Consistent marginals for the spin-1 XY bond-alternating chain with a staggered field along z

Each cell n ∈ ℤ has spins aₙ and bₙ of length 1 (ħ = 1), and

H = Σₙ [aˣₙbˣₙ + 0.5 aʸₙbʸₙ − 0.75 bˣₙaˣₙ₊₁ − 0.375 bʸₙaʸₙ₊₁ + 0.1 aᶻₙ − 0.1 bᶻₙ].

Bound the ground-state energy per cell, e, by requiring a cluster's density matrix to look translation invariant.

Gaps and percentages come from the printed, rounded numbers, unless stated otherwise.

On the consecutive sites a₁, b₁, a₂, b₂ (written a₁…b₂), sharing each term equally among its copies gives

K = (1/2) (aˣ₁bˣ₁ + aˣ₂bˣ₂) + (1/4) (aʸ₁bʸ₁ + aʸ₂bʸ₂) − (3/4) bˣ₁aˣ₂ − (3/8) bʸ₁aʸ₂ + (1/20) (aᶻ₁ + aᶻ₂) − (1/20) (bᶻ₁ + bᶻ₂),

whose translates add up to H. The sectors of K begin at −1.80739 for even parity of the number of steps down from all spins up and −1.805 for odd. So e ≥ −1.80739 (bounds are verified and rounded outwards). Averaged over translations, the true state has the same reduced density matrix (marginal) on a₁b₁ and a₂b₂, and minimizing ⟨K⟩ under that condition raises the bound to −1.80013. To see what matters, each row below requires one more operator to have the same mean on all its copies in the cluster. Each was picked for its gain and simplicity, from up to 13 tried at that step.

operator | copies' means in the previous optimal density matrix | e ≥ | part of the full gain so far | lost if only this row is dropped (from unrounded values)
aᶻₙ | −0.112, −0.049 | −1.80666 | 10% | 26%
(aˣₙ)² | 0.983, 0.971 | −1.80519 | 30% | 17%
aʸₙbʸₙ | −0.151, −0.109 | −1.80216 | 72% | under 0.1%
bᶻₙ | 0.047, 0.110 | −1.80143 | 82% | 26%
(bˣₙ)² | 0.975, 0.982 | −1.80022 | 99% | 17%

The multipliers of these conditions add terms that cancel between translates. Rounded, they give the certificate

K′ = 0.5 aˣ₁bˣ₁ + 0.5 aˣ₂bˣ₂ + 0.25 aʸ₁bʸ₁ + 0.25 aʸ₂bʸ₂ − 0.75 bˣ₁aˣ₂ − 0.375 bʸ₁aʸ₂ + 0.1 aᶻ₂ − 0.1 bᶻ₁ + 0.4 (aˣ₁)² − 0.4 (aˣ₂)² − 0.4 (bˣ₁)² + 0.4 (bˣ₂)².

The sectors of K′ begin at −1.800342 for even parity and −1.797 for odd. So e ≥ −1.80035. The last row's −1.80022 uses the multipliers before rounding, and the full −1.80013 uses all the conditions, in separate certificates.

Matrix-product states of bond dimension χ give e ≤ −1.79572 (χ = 2), −1.79607 (χ = 4) and −1.79608 (χ = 8 to 32). The best product state found has −1.75571, so the correlation energy is about 0.04037. The table's three lower bounds impose no condition, equal means for the terms of H, and equal marginals. The gap from the third to −1.79608 is given relative to the correlation energy.

best cluster tried of each length | states | no condition | terms of H | marginals | gap | time
a₁b₁a₂ | 27 | −1.822 | −1.822 | −1.821 | 62% | 0.4 s
a₁…b₂ | 81 | −1.80739 | −1.80591 | −1.80013 | 10% | 0.06 s
a₁…a₃ | 243 | −1.807 | −1.7980 | −1.79663 | 1.4% | 0.6 s

Hence −1.79663 ≤ e ≤ −1.79608. The lower bound comes from the marginals on a₁…a₃, by a separate certificate that is not printed. On a₁…a₃, operators outside H close 71% of the gap left at −1.7980.

uncertified mean | optimum on 4 spins | on 5 | trial state
aˣₙbˣₙ | −0.966 | −0.972 | −0.973
aʸₙbʸₙ | −0.131 | −0.114 | −0.111
bˣₙaˣₙ₊₁ | 0.959 | 0.966 | 0.967
bʸₙaʸₙ₊₁ | 0.099 | 0.083 | 0.078
aᶻₙ | −0.065 | −0.063 | −0.063
bᶻₙ | 0.065 | 0.063 | 0.063
(aˣₙ)² | 0.976 | 0.980 | 0.981
(bˣₙ)² | 0.976 | 0.980 | 0.981

The optimum has entropy under 0.01 bits on a₁…b₂ but 1.13 on a₁b₁, a drop that no translation-invariant state can have. On a₁…a₃ the drop is 0.42 bits.

With coefficient g on O = −aᶻₙ + bᶻₙ, equal marginals within a₁…a₃ and freshly optimized trial states with χ ≤ 16 give:

g | e ≥ | e ≤ | product state | gap | ⟨O⟩ at the optimum | in the trial state
−0.05 | −1.79193 | −1.79138 | −1.75143 | 1.4% | 0.063 | 0.063
−0.1 | −1.79663 | −1.79608 | −1.75571 | 1.4% | 0.126 | 0.125
−0.15 | −1.80449 | −1.80391 | −1.76286 | 1.4% | 0.189 | 0.188
−0.2 | −1.81553 | −1.81489 | −1.77286 | 1.5% | 0.253 | 0.251
−0.3 | −1.8474 | −1.8463 | −1.8014 | 2.4% | 0.384 | 0.378